Bound states of a waveguide link with two leads

· A · ↑
B C D E
· F G ·
· · ↓ ·

The lettered columns are 2, 3, 3 and 3 wide, and the rows, from the top, 3, 2 and 3 high. Each arrow continues its row or column to infinity. With hard walls, bound the eigenvalues λₙ of −∇² below the continuum.

Bounds are rounded outwards (lower ones down, upper ones up). Gaps and binding energies come from the printed numbers.

The leads are 3 wide, so the continuum's edge is π²/9 = 1.096623. Cutting off the leads and separating these pieces, with Neumann conditions on all sides that aren't entirely wall, can only lower any level that lies below the edge:

piece | size | hard on | levels/π²
A | 3×3 | left, right, top | too high: (1/3)² + (1/6)² = 5/36
B | 2×2 | left, bottom, top | too high: (1/4)² + (1/2)² = 5/16
C | 3×2 | no side | 0 + 0 = 0; too high: (1/3)² + 0 = 1/9
D | 3×2 | top | 0 + (1/4)² = 1/16; too high: (1/3)² + (1/4)² = 25/144
E | 3×2 | right, bottom | (1/6)² + (1/4)² = 13/144; too high: (1/2)² + (1/4)² = 5/16
FG | 6×3 | left, right | (1/6)² + 0 = 1/36; too high: (1/3)² + 0 = 1/9

With four values below 1/9, at most four levels lie there. Hard walls around CDFG (6×5, with 61/900) prove at least one.

Cut each lead off. A hard wall at the cut raises the levels. A Robin wall with the coefficient κ = √(t − ε), where t is that lead's threshold, can only lower any level that lies below the energy ε. With ε at the edge, finite elements (Lehmann–Goerisch from below, Ritz from above) bracket the count:

lead kept, in widths | Robin levels ≥ | hard levels ≤ | count | time
0 | 0.5236, 1.025, 1.332 | 0.5941, 1.182 | 1 to 2 | 0.3 s
1/2 | 0.5584, 1.046, 1.215 | 0.5652, 1.108 | 1 to 2 | 0.4 s
3/2 | 0.5617, 1.057, 1.139 | 0.5619, 1.074, 1.272 | 2 | 0.2 s

Putting ε at each level gives the lower bounds below, and trial tails that decay at the rate κ give the upper ones. Binding is the edge minus the upper bound.

n | κ | lower | upper | binding/edge | gap/binding
1 | 0.7312 | 0.561810 | 0.561815 | 48.8% | 0.00093%
2 | 0.1811 | 1.06373 | 1.06380 | 2.99% | 0.21%

So exactly two levels lie below the edge. The maps give the trial probabilities in percent (uncertified), with the sign of ψ, or ± where both signs matter.

n = 1, with 1% in the leads:
 ·  2  ·  ·
<1 22 13 <1
 · 29 33  ·

n = 2, with 28% in the leads:
  · −10   ·   ·
 −1 −27  ±2  <1
  ·  ±5 +27   ·